Casimir bounds for Mn₈ as a triakis tetrahedron

Sites 1, 3, 5, 8 are Mn³⁺ (s = 2); sites 2, 4, 6, 7 are Mn⁴⁺ (s = 3/2). H = Σ J Sᵢ·Sⱼ over 18 bonds (model values, cm⁻¹):
J = 30 on 1–2, 1–4, 1–7, 2–3, 2–8, 3–4, 3–6, 4–5, 5–6, 5–7, 6–8, 7–8
J = −10 on 2–4, 2–6, 2–7, 4–6, 4–7, 6–7
Bound E₀, the lowest of its 160,000 energies, by splitting H into solvable pieces.

Bounds, including those in the coupled state's steps, are rounded outwards (lower ones down, upper ones up). Gaps, the slack and its shares come from the printed numbers.

If H is a sum of pieces, E₀ is at least the sum of their lowest eigenvalues. S(A) sums the spins on the sites A, so S(A)² = Σ s(s+1) + 2Σ Sᵢ·Sⱼ. Two such spins of sizes a and b, coupled to c (written a ⊗ b → c), have S(A)·S(B) = [c(c+1) − a(a+1) − b(b+1)]/2. Images are under the 24 symmetries generated by (3 8)(4 7), (2 4)(5 8) and (1 3)(6 7).

Minimizing each bond, E₀ ≥ −12×30×(3/2)×(2 + 1) − 6×10×(3/2)×(3/2) = −1755. That would need S₂·S(1,3,8) = −3×4.5 = −13.5, below its minimum −10.5.

A star is a site with some of its neighbours. A linear program shares the couplings among stars:
  30 S₂·S(1,3,8) ≥ −30×(3/2)×(6 + 1) = −315; likewise S₄·S(1,3,5), S₆·S(3,5,8) and S₇·S(1,5,8)
  −10 S₂·S₄ ≥ −10×(3/2)×(3/2) = −22.5; likewise S₂·S₆, S₂·S₇, S₄·S₆, S₄·S₇ and S₆·S₇
So E₀ ≥ −4×315 − 6×22.5 = −1395. Triangles and tetrahedra such as S(1,2,4,7)² gain nothing. Bicliques such as S(2,4)·S(1,3,6,7) gain nothing.

Any state's mean energy bounds E₀ from above. A collinear state with 2, 4, 6, 7 down satisfies every bond and gives −12×90 − 6×22.5 = −1215. In a coupled state Sᵢ acts as gᵢS(A) (projection theorem), with g = 1 at first. Joining A to B adds the energy K times the product S(A)·S(B), where K = Σ J gᵢgⱼ over the bonds between them:
  Align S(2,4,7) to 9/2: g = 1/3, inner bonds −3×10×2.25 = −67.5.
  Align S(3,5,8) to 6: g = 1/3.
  S(3,5,8) with S₆, 6 ⊗ 3/2 → 9/2: product (24.75 − 42 − 3.75)/2 = −10.5, K = 3×30×(1/3) = 30, energy −315; g scales by (42 − 10.5)/24.75 = 14/11 and −3/11.
  S₁ with S(3,5,6,8), 2 ⊗ 9/2 → 13/2: product (48.75 − 6 − 24.75)/2 = 9, K = 0, energy 0; g scales by (6 + 9)/48.75 = 4/13 and 9/13.
  S(1,3,5,6,8) with S(2,4,7), 13/2 ⊗ 9/2 → 2: product (6 − 48.75 − 24.75)/2 = −33.75, K = 3×30×(4/13)×(1/3) + 6×30×(42/143)×(1/3) − 3×10×(−27/143)×(1/3) = 4110/143, energy < −970.0.
So E₀ ≤ −67.5 − 315 − 970.0 = −1352.5, with S = 2.

method | certified E₀ | relative gap to −1373.5
18 bonds | ≥ −1755.0 | 28%
+ 244 stars | ≥ −1395.0 | 1.6%
+ 21 triangles and tetrahedra | ≥ −1395.0 | 1.6%
+ 67 bicliques | ≥ −1395.0 | 1.6%
+ mixtures of S(A)², S(B)², S(A)·S(B) (0.1 s) | ≥ −1395.0 | 1.6%
SDP, ⟨O†O⟩ ≥ 0 for O linear in the spins (4 moments, <0.1 s) | ≥ −1932.7 | 41%
SDP, O quadratic (36 moments, <0.1 s) | ≥ −1374.8 | 0.095%
collinear | ≤ −1215.0 | 12%
coupled | ≤ −1352.5 | 1.5%
matrix-product state (70 multiplets kept, S = 2, 1 s) | ≤ −1373.5 | 0

Uncertified ⟨Sᵢ·Sⱼ⟩, averaged over images, in the matrix-product state (coupled state in brackets): −3.45 (−3.39) on 1–2, 2.19 (2.19) on 2–4. The last split's slack, −1373.5 + 1395 = 21.5, divides among its pieces by how far their means in that state (from unrounded correlations) exceed their minima:
piece | mean | minimum | share with images
30 S₂·S(1,3,8) | −310.56 | −315 | 83%
−10 S₂·S₄ | −21.89 | −22.5 | 17%